Intermediate Hamiltonians for a potential that changes its power

In the continuum in three dimensions, H = −∇² + V(r) (ħ = 1, mass ½), with V(r) = 30r√(1 + r²). Bound the lowest level E with ℓ = 2 and with ℓ = 3, by splitting off a solvable harmonic Hamiltonian H₀ and projecting the rest on N functions. Errors, in brackets, are relative to the kinetic energy.

Bounds are rounded outwards (lower ones down, upper ones up). Errors come from the printed numbers.

Write H = H₀ + W with W > 0. By Cauchy–Schwarz, W ≥ Σ|i⟩(B⁻¹)ᵢⱼ⟨j| for any N functions, where Bᵢⱼ = ⟨i|1/W|j⟩. Bazley takes H₀'s lowest eigenstates, so the levels are bounded below by those of an N×N matrix, but capped at the first level of H₀ that is left out. Ritz's upper bound uses ⟨i|W|j⟩ in place of B⁻¹. Integrals and eigenvalues are enclosed in interval arithmetic, and errors are measured from the middle of a validated node count's interval. The tables give that matrix's lowest eigenvalue, the cap, and the resulting bounds.

For ℓ = 2, 49.3836876 < E < 49.3836877, with a kinetic energy near 20.3, and the next level is between 71.79001 and 71.79002, with a kinetic energy near 31.1. The base potential 29.16r² leaves W = 30r√(1 + r²) − 29.16r². H₀'s levels begin 37.8, 59.4 and 81, and its first two reduced radial functions are r³e^(−27r²/10) and (1 − 54r²/35)r³e^(−27r²/10). In the first, ⟨1/W⟩ ≈ 0.0873437, whose inverse 11.4490 replaces ⟨W⟩ ≈ 11.6878. For N = 2, with normalized functions, B ≈ [[0.0873437, 0.0113403], [0.0113403, 0.0843149]] and B⁻¹ ≈ [[11.6525, −1.56725], [−1.56725, 12.0711]].
N | matrix's lowest | cap | lower | Ritz | lower, next level
1 | 49.249 | 59.4 | 49.24 (0.71%) | 49.49 (0.52%) | 59.4 (40%)
2 | 49.3415 | 81 | 49.341 (0.21%) | 49.394 (0.051%) | 71.58 (0.68%)
3 | 49.3689 | 102.6 | 49.368 (0.077%) | 49.3858 (0.010%) | 71.711 (0.25%)
4 | 49.37766 | 124.2 | 49.3776 (0.030%) | 49.38428 (0.0029%) | 71.758 (0.10%)
6 | 49.38225 | 167.4 | 49.3822 (0.0073%) | 49.383770 (0.00041%) | 71.7830 (0.023%)

Lowering the base to 29.16r² − 32 makes W more nearly constant, but lowers the caps. In its lowest state, ⟨1/W⟩ ≈ 0.0229197, whose inverse 43.6306 replaces ⟨W⟩ ≈ 43.6878. For N = 2, with normalized functions, B ≈ [[0.02291970, 0.0007637776], [0.0007637776, 0.02256553]] and B⁻¹ ≈ [[43.67986, −1.478436], [−1.478436, 44.36542]].
N | matrix's lowest | cap | lower | Ritz | lower, next level
1 | 49.4306 | 27.4 | 27.4 (108%) | 49.49 (0.52%) | 27.4 (143%)
2 | 49.38221 | 49 | 49.00 (1.9%) | 49.394 (0.051%) | 49.0 (73%)
3 | 49.38213 | 70.6 | 49.3821 (0.0078%) | 49.3858 (0.010%) | 70.6 (3.8%)
4 | 49.382891 | 92.2 | 49.38289 (0.0039%) | 49.38428 (0.0029%) | 71.7867 (0.011%)
6 | 49.383472 | 135.4 | 49.38347 (0.0011%) | 49.383770 (0.00041%) | 71.78902 (0.0032%)
The cap sets the lower bound on E at N = 1 and 2.
The lowered base gives the better lower bound on E at N = 3, 4 and 6.

For ℓ = 3, 60.9842224 < E < 60.9842225, with a kinetic energy near 25.7, and the next level is between 83.20871 and 83.20872, with a kinetic energy near 36.5. With the base 29.16r², H₀'s levels begin 48.6, 70.2 and 91.8, and its first two reduced radial functions are r⁴e^(−27r²/10) and (1 − 6r²/5)r⁴e^(−27r²/10). In the first, ⟨1/W⟩ ≈ 0.0812821, whose inverse 12.3028 replaces ⟨W⟩ ≈ 12.4638. For N = 2, with normalized functions, B ≈ [[0.0812821, 0.00857154], [0.00857154, 0.0790927]] and B⁻¹ ≈ [[12.4451, −1.34871], [−1.34871, 12.7896]].
N | matrix's lowest | cap | lower | Ritz | lower, next level
1 | 60.9028 | 70.2 | 60.902 (0.32%) | 61.064 (0.31%) | 70.2 (36%)
2 | 60.9625 | 91.8 | 60.962 (0.086%) | 60.9906 (0.025%) | 83.07 (0.38%)
3 | 60.97744 | 113.4 | 60.9774 (0.027%) | 60.9854 (0.0046%) | 83.163 (0.13%)
4 | 60.98173 | 135 | 60.9817 (0.0098%) | 60.98451 (0.0011%) | 83.192 (0.046%)
6 | 60.983738 | 178.2 | 60.98373 (0.0019%) | 60.984256 (0.00013%) | 83.2057 (0.0083%)

Lowering the base to 29.16r² − 32 makes W more nearly constant, but lowers the caps. In its lowest state, ⟨1/W⟩ ≈ 0.0225114, whose inverse 44.4219 replaces ⟨W⟩ ≈ 44.4638. For N = 2, with normalized functions, B ≈ [[0.022511443, 0.00064809046], [0.00064809046, 0.022242740]] and B⁻¹ ≈ [[44.459147, −1.2954136], [−1.2954136, 44.996235]].
N | matrix's lowest | cap | lower | Ritz | lower, next level
1 | 61.0219 | 38.2 | 38.2 (89%) | 61.064 (0.31%) | 38.2 (123%)
2 | 60.983600 | 59.8 | 59.8 (4.6%) | 60.9906 (0.025%) | 59.8 (64%)
3 | 60.983458 | 81.4 | 60.98345 (0.0030%) | 60.9854 (0.0046%) | 81.4 (5.0%)
4 | 60.983861 | 103 | 60.98386 (0.0014%) | 60.98451 (0.0011%) | 83.2068 (0.0052%)
6 | 60.9841408 | 146.2 | 60.984140 (0.00032%) | 60.984256 (0.00013%) | 83.20823 (0.0013%)
The cap sets the lower bound on E at N = 1 and 2.
The lowered base gives the better lower bound on E at N = 3, 4 and 6.